Ground-state phase diagram of the Ising model on the square lattice of alternating rows

The infinite square lattice of alternating rows consists of the integer points (x, y), of type A for even y and B for odd y, with metric R² = x² + y². Each site has a spin σ = ±1, and H = Σ J σᵢσⱼ, counting each pair once, with couplings labelled by symmetry class.

class | R² | example | pairs per site
1 | 1 | (0,0) to (0,1), A–B | 1
1′ | 1 | (0,0) to (1,0), A–A | 1/2
1″ | 1 | (0,1) to (1,1), B–B | 1/2
3‴ | 4 | (0,1) to (2,1), B–B, ends share no class-1 neighbours | 1/2

Bound the ground-state energy per site, E₀, for all real J₁, J₁′, J₁″ and J₃‴.

With spatial averages C = ⟨σᵢσⱼ⟩, the energy per site is E = J₁C₁ + (1/2)J₁′C₁′ + (1/2)J₁″C₁″ + (1/2)J₃‴C₃‴. An inequality that holds in every state of a small cluster can be averaged over all the cluster's symmetry images. That makes it a linear constraint on these moments in any configuration, periodic or not. Below, a, b, c, … are the values on a cluster's sites, in order, and brackets give the classes of their pairs.

On the straight row a (0,1), b (1,1), c (2,1) [ab, bc in class 1″; ac in 3‴], ⟨(a−b+c)²⟩ = 3 − 4C₁″ + 2C₃‴ ≥ 1, as the sum is odd, so L₁ = 1 − 2C₁″ + C₃‴ ≥ 0.
On the sites of L₁, (a+b+c)² ≥ 1 gives L₂ = 1 + 2C₁″ + C₃‴ ≥ 0.
On the square a (1,0), b (0,0), c (0,1), d (1,1) [bc, da in 1; ab in 1′; cd in 1″], one of a = b, b = c, c ≠ d, d = a must fail. Their failure rates obey (1 − C₁′)/2 + 2(1 − C₁)/2 + (1 + C₁″)/2 ≥ 1, or L₃ = 2 − 2C₁ − C₁′ + C₁″ ≥ 0.
On the square a (1,0), b (1,1), c (0,1), d (0,0) [ab, cd in 1; da in 1′; bc in 1″], one of a = b, b = c, c = d, d ≠ a must fail. Their failure rates obey 2(1 − C₁)/2 + (1 − C₁″)/2 + (1 + C₁′)/2 ≥ 1, or L₄ = 2 − 2C₁ + C₁′ − C₁″ ≥ 0.
On the sites of L₃, one of a = b, b ≠ c, c ≠ d, d ≠ a must fail. Their failure rates obey (1 − C₁′)/2 + 2(1 + C₁)/2 + (1 + C₁″)/2 ≥ 1, or L₅ = 2 + 2C₁ − C₁′ + C₁″ ≥ 0.
On the sites of L₃, one of a ≠ b, b ≠ c, c = d, d ≠ a must fail. Their failure rates obey (1 + C₁′)/2 + 2(1 + C₁)/2 + (1 − C₁″)/2 ≥ 1, or L₆ = 2 + 2C₁ + C₁′ − C₁″ ≥ 0.
On a (1,0), b (0,0), c (0,1), d (2,1), e (2,0) [bc, de in 1; ab, ea in 1′; cd in 3‴], one of a = b, b = c, c ≠ d, d = e, e = a must fail. Their failure rates obey 2(1 − C₁′)/2 + 2(1 − C₁)/2 + (1 + C₃‴)/2 ≥ 1, or L₇ = 3 − 2C₁ − 2C₁′ + C₃‴ ≥ 0.
On a (2,0), b (2,1), c (0,1), d (0,0), e (1,0) [ab, cd in 1; de, ea in 1′; bc in 3‴], one of a = b, b ≠ c, c = d, d ≠ e, e ≠ a must fail. Their failure rates obey 2(1 − C₁)/2 + (1 + C₃‴)/2 + 2(1 + C₁′)/2 ≥ 1, or L₈ = 3 − 2C₁ + 2C₁′ + C₃‴ ≥ 0.
On a (2,0), b (1,0), c (0,0), d (0,1), e (2,1) [cd, ea in 1; ab, bc in 1′; de in 3‴], one of a = b, b = c, c ≠ d, d ≠ e, e ≠ a must fail. Their failure rates obey 2(1 − C₁′)/2 + 2(1 + C₁)/2 + (1 + C₃‴)/2 ≥ 1, or L₉ = 3 + 2C₁ − 2C₁′ + C₃‴ ≥ 0.
On the sites of L₇, one of a ≠ b, b ≠ c, c ≠ d, d ≠ e, e ≠ a must fail. Their failure rates obey 2(1 + C₁′)/2 + 2(1 + C₁)/2 + (1 + C₃‴)/2 ≥ 1, or L₁₀ = 3 + 2C₁ + 2C₁′ + C₃‴ ≥ 0.

These, with the obvious 1 + C₁′ ≥ 0, 1 − C₁′ ≥ 0 and 1 − C₃‴ ≥ 0, enclose a polytope with 14 vertices. As E is linear, its least value at a vertex bounds E₀ from below.

vertex | k with Lₖ = 0 | C₁ | C₁′ | C₁″ | C₃‴ | E
I | 1, 3, 4, 7 | 1 | 1 | 1 | 1 | (2J₁ + J₁′ + J₁″ + J₃‴)/2
II | 1, 5, 6, 9 | −1 | 1 | 1 | 1 | (J₁′ + J₁″ + J₃‴ − 2J₁)/2
III | 2, 3, 4, 8 | 1 | −1 | −1 | 1 | (2J₁ − J₁′ − J₁″ + J₃‴)/2
IV | 2, 3, 5 | 0 | 1 | −1 | 1 | (J₁′ − J₁″ + J₃‴)/2
V | 1, 4, 6 | 0 | −1 | 1 | 1 | (J₁″ + J₃‴ − J₁′)/2
VI | 2, 5, 6, 10 | −1 | −1 | −1 | 1 | (J₃‴ − 2J₁ − J₁′ − J₁″)/2
VII | 2, 3, 7 | 1/3 | 1 | −1/3 | −1/3 | (2J₁ + 3J₁′ − J₁″ − J₃‴)/6
VIII | 2, 5, 9 | −1/3 | 1 | −1/3 | −1/3 | (3J₁′ − 2J₁ − J₁″ − J₃‴)/6
IX | 1, 2, 3, 4, 7, 8 | 1 | 0 | 0 | −1 | (2J₁ − J₃‴)/2
X | 1, 2, 7, 9 | 0 | 1 | 0 | −1 | (J₁′ − J₃‴)/2
XI | 1, 2, 8, 10 | 0 | −1 | 0 | −1 | (−J₁′ − J₃‴)/2
XII | 1, 2, 5, 6, 9, 10 | −1 | 0 | 0 | −1 | (−2J₁ − J₃‴)/2
XIII | 1, 4, 8 | 1/3 | −1 | 1/3 | −1/3 | (2J₁ − 3J₁′ + J₁″ − J₃‴)/6
XIV | 1, 6, 10 | −1/3 | −1 | 1/3 | −1/3 | (J₁″ − 2J₁ − 3J₁′ − J₃‴)/6

Periodic structures realize these:
I: σ = +1 everywhere.
II: σ = −1 on type A and σ = +1 on type B.
III: σ = −1 only where x ≡ 0 mod 2 (4-site cell).
IV: σ = +1 only where 2x + y ≡ 1 mod 4 (4-site cell).
V: σ = −1 only where 2x + y ≡ 0 mod 4 (4-site cell).
VI: σ = −1 only where x + y ≡ 0 mod 2 (4-site cell).
VII: σ = −1 only where 2x + 3y ≡ 1 mod 6 (6-site cell).
VIII: σ = +1 only where 2x + 3y ≡ 1, 3 mod 6 (6-site cell).
IX: σ = −1 only where x ≡ 0, 1 mod 4 (8-site cell).
X: σ = +1 only at (0,1), (1,1), with periods (2,2), (2,−2) (8-site cell).
XI: σ = −1 only at (0,0), (0,1), (1,1), (0,2), with periods (2,2), (2,−2) (8-site cell).
XII: σ = −1 only where x + 2y ≡ 0, 1 mod 4 (8-site cell).
XIII: σ = −1 only at (0,0), (2,0), (4,0), (−1,1), (0,1), (4,1), with periods (0,2), (6,0) (12-site cell).
XIV: σ = −1 only at (0,0), (2,0), (4,0), (−1,1), (0,1), (1,1), with periods (0,2), (6,0) (12-site cell).

As all 14 are realized, the bound is always exact. A realized vertex is a ground state wherever no adjacent vertex (in brackets) is lower, for example:
XII: J₁′ + J₁″ + 2J₃‴ ≥ 0 (II), 2J₃‴ ≥ J₁′ + J₁″ (VI), 4J₁ + 3J₁′ + 2J₃‴ ≥ J₁″ (VIII), 2J₁ + J₁′ ≥ 0 (X), 2J₁ ≥ J₁′ (XI), 4J₁ + J₁″ + 2J₃‴ ≥ 3J₁′ (XIV).
XIII: J₁ + J₃‴ ≥ J₁″ (III), J₁″ + 2J₃‴ ≥ J₁ (V), 4J₁ + 3J₁′ ≥ J₁″ + 2J₃‴ (IX), 2J₁ + J₁″ + 2J₃‴ ≤ 0 (XI).
XIV: J₁ + J₁″ + 2J₃‴ ≥ 0 (V), J₃‴ ≥ J₁ + J₁″ (VI), 2J₁ ≥ J₁″ + 2J₃‴ (XI), 3J₁′ ≥ 4J₁ + J₁″ + 2J₃‴ (XII).

The last table starts from the box in which each moment has its own range, and admits the Lₖ by cluster size. It counts the region's vertices and those that a structure realizes. The searches whose results were kept took 0.3 s.

inequalities | vertices | realized | relative volume
none | 16 | 4 | 2.88
up to 3 sites | 12 | 4 | 1.44
up to 4 sites | 12 | 8 | 1.02
up to 5 sites | 14 | 14 | 1.00